Sums of squares for the gap of a 5-state chain with a matrix-product ground state

On an infinite chain with the states |0⟩, |1⟩, |2⟩, |3⟩, |4⟩, Ω has amplitudes ⋯A(s₁)A(s₂)⋯, where
A(0) = [[1,0,0], [0,−1,0], [0,0,−1]]
A(1) = [[2,0,0], [0,−1,0], [0,0,1]]
A(2) = [[0,1,0], [0,0,2], [−1,0,0]]
A(3) = [[0,1,0], [0,0,−1], [1,0,0]]
A(4) = [[0,0,1], [−1,0,0], [0,−2,0]]
In H = Σhᵢ, each h projects 2 adjacent sites on the kernel of their density matrix in Ω. Bound the bulk gap Δ.

All bounds are rounded outwards (lower ones down, upper ones up). The percentage width comes from the printed bounds.

The entries of A(s₁)A(s₂) give the 2-site states that occur in Ω:
(1,1): |00⟩ + 2|01⟩ + 2|10⟩ + 4|11⟩ − |24⟩ − |34⟩ − |42⟩ + |43⟩
(1,2): |02⟩ + |03⟩ + 2|12⟩ + 2|13⟩ − |20⟩ − |21⟩ − |30⟩ − |31⟩ − 2|44⟩
(1,3): |04⟩ + 2|14⟩ + 2|22⟩ − |23⟩ + 2|32⟩ − |33⟩ − |40⟩ + |41⟩
(2,1): |04⟩ + |14⟩ − 2|22⟩ + 2|23⟩ + |32⟩ − |33⟩ − |40⟩ − 2|41⟩
(2,2): |00⟩ + |01⟩ + |10⟩ + |11⟩ − 4|24⟩ + 2|34⟩ − |42⟩ − |43⟩
(2,3): −2|02⟩ + |03⟩ − 2|12⟩ + |13⟩ − 2|20⟩ + 2|21⟩ + |30⟩ − |31⟩ − |44⟩
(3,1): |02⟩ − |03⟩ − |12⟩ + |13⟩ − |20⟩ − 2|21⟩ + |30⟩ + 2|31⟩ + 2|44⟩
(3,2): 2|04⟩ − 2|14⟩ − |22⟩ − |23⟩ + |32⟩ + |33⟩ + 2|40⟩ + 2|41⟩
(3,3): |00⟩ − |01⟩ − |10⟩ + |11⟩ − |24⟩ + |34⟩ − 4|42⟩ + 2|43⟩
They span 9 of 25 dimensions. Products of length 2 span all 3×3 matrices and 3 sites have exactly 9 zero-energy states. So on any longer stretch those differ only by their end indices, and Ω is the infinite chain's only one. The range of h, split into the parts P that it does not mix, is the orthogonal complement, spanned by these vectors:
P₁: |01⟩ − |10⟩; 2|00⟩ − |01⟩ − |34⟩ − |43⟩; |01⟩ + |10⟩ − 2|11⟩ − |24⟩ − |34⟩ + 2|43⟩; |01⟩ + |10⟩ + 2|24⟩ + 2|34⟩ − |42⟩ − |43⟩; 2|00⟩ − |01⟩ − |10⟩ + |11⟩ + |34⟩ + 2|42⟩ + |43⟩
P₂: |02⟩ + |03⟩ + |21⟩ + |31⟩; |12⟩ − |13⟩ − |20⟩ + |30⟩; |02⟩ + |13⟩ + |20⟩ + |21⟩ + |30⟩; |02⟩ + |03⟩ − |13⟩ − |20⟩ − |31⟩ + |44⟩; |02⟩ − |12⟩ − |13⟩ − |21⟩ + |30⟩ − |31⟩ − |44⟩; 2|03⟩ − |12⟩ + |20⟩ − |21⟩
P₃: |04⟩ + |14⟩ − |32⟩ + |33⟩; |23⟩ + |33⟩ − |40⟩ + |41⟩; |04⟩ − |14⟩ + |22⟩ + |33⟩ − |40⟩ − |41⟩; |04⟩ + |22⟩ + |23⟩ − |32⟩ − |33⟩ + |40⟩; |04⟩ − |22⟩ − |23⟩ − 2|32⟩ − 2|33⟩ − |40⟩ + |41⟩

The transfer map E(X) = ΣA(s)XA(s)ᵀ is [[5,2,1], [1,2,5], [2,4,2]] on X₁₁,X₂₂,X₃₃ and [[−3,1,−1], [2,0,−3], [0,−2,1]] on X₁₂,X₂₃,X₃₁ (likewise transposed). From (x − 8)(x² − x − 8)(x³ + 2x² − 11x − 20)² = 0 its top eigenvalue is λ = 8, with left eigenvector L = diag(1, 1, 1) and right R = diag(1, 1, 1). The next in modulus is −3.51, so the correlation length is 1.21.

One site has density matrix [[3,2,0,0,0], [2,6,0,0,0], [0,0,6,−2,0], [0,0,−2,3,0], [0,0,0,0,6]]/24. A single mode Σₓe^(ikx)(Oₓ − ⟨O⟩)Ω is orthogonal to Ω, so Δ is at most its energy f/S, where f and S are the Fourier sums over all x of ⟨O₀†HOₓ⟩ and of the connected Cₓ = ⟨O₀†Oₓ⟩. The 9 best distinct bounds from the |s⟩⟨t|, with k the best multiple of π/2 or π/3 for each O:
O | ⟨O⟩ | C₀, C₁, C₂ | f | k | S | Δ ≤
|1⟩⟨0| | 1/12 | 17/144, 7/288, 13/4608 | 0.12781 + 0.0083639 cos k | 0 | 35/192 | 0.748
|1⟩⟨1| | 1/4 | 3/16, 1/32, 7/512 | 0.22249 + 0.0043145 cos k | 0 | 19/64 | 0.764
|1⟩⟨2| | 0 | 1/4, −1/48, 1/128 | 0.2836 + 0.006057 cos k | π | 155/474 | 0.849
|1⟩⟨4| | 0 | 1/4, −1/48, 5/512 | 0.261 + 0.0112 cos k | π | 0.326 | 0.767
|2⟩⟨0| | 0 | 1/8, 1/96, 1/512 | 0.1121 + 0.01150 cos k | 0 | 17/112 | 0.815
|2⟩⟨1| | 0 | 1/4, −1/48, 1/128 | 0.2368 + 0.01969 cos k | π | 155/474 | 0.664
|2⟩⟨4| | 0 | 1/4, 3/64, 1/128 | 0.221 + 0.0467 cos k | 0 | 0.382 | 0.701
|4⟩⟨1| | 0 | 1/4, −1/48, 5/512 | 0.257 + 0.0101 cos k | π | 0.326 | 0.758
|4⟩⟨4| | 1/4 | 3/16, −1/64, 7/512 | 0.1996 + 0.002780 cos k | π | 1/4 | 0.788
Optimizing a plane wave of one tensor B that replaces the A's on 1, 2, 3 sites (36, 180, 900 parameters, 5 s) gives Δ ≤ 0.129, 0.0941, 0.0908 at k = π.

Lower bounds. Let εₘ be the least nonzero level of m consecutive terms with open ends. Terms more than 1 apart commute, so their products are ≥ 0, and ‖h‖ ≤ 1. Squaring the block and adding its translates, as Knabe did, then gives Δ ≥ (mεₘ − 1)/(m − 1), which no length below makes positive. More flexibly, a semidefinite program makes Σᵢⱼhᵢhⱼ/(m − |i − j|) − γΣhᵢ/m + Y⊗1 − 1⊗Y ≥ 0 on the block, where Y acts on the excited states of m − 1 terms, within each class of strings that they connect. Over all translates Y cancels and only distant products are missing, so H² ≥ γH and Δ ≥ γ.
m | largest matrix | εₘ ≥ | unknowns in Y | γ | seconds
2 | 42 | 0.0398 | 51 | fails (≈ −0.65) | 0.06
3 | 209 | 0.0768 | 2301 | 0.0129 | 5

What mattered at m = 3. Each version of that inequality is limited by a worst block state (uncertified), whose products at distance 0, 1, … add up to about the best γ, in units of its energy. With Y = 0 it has 26, 54, 20% of its energy on successive terms, whereas Y forces equal shares.
version | % of its energy in the leading parts of h | products by distance | γ
Y = 0 | P₃: 36, P₂: 35, P₁: 29 | 1.000, −1.389, 0.092 | none
no products beyond distance 1 | P₂: 36, P₃: 35, P₁: 29 | 1.000, −1.333 | none
full | P₂: 39, P₃: 36, P₁: 25 | 1.0000, −1.1060, 0.1190 | 0.0129
The best trial state puts 18, 42, 40% of its energy in P₁, P₂, P₃.

So 0.0129 ≤ Δ ≤ 0.0908, a width of 86% of the upper bound. A ring of 6 sites has gap 0.0922 (uncertified), but these bounds are for the infinite chain.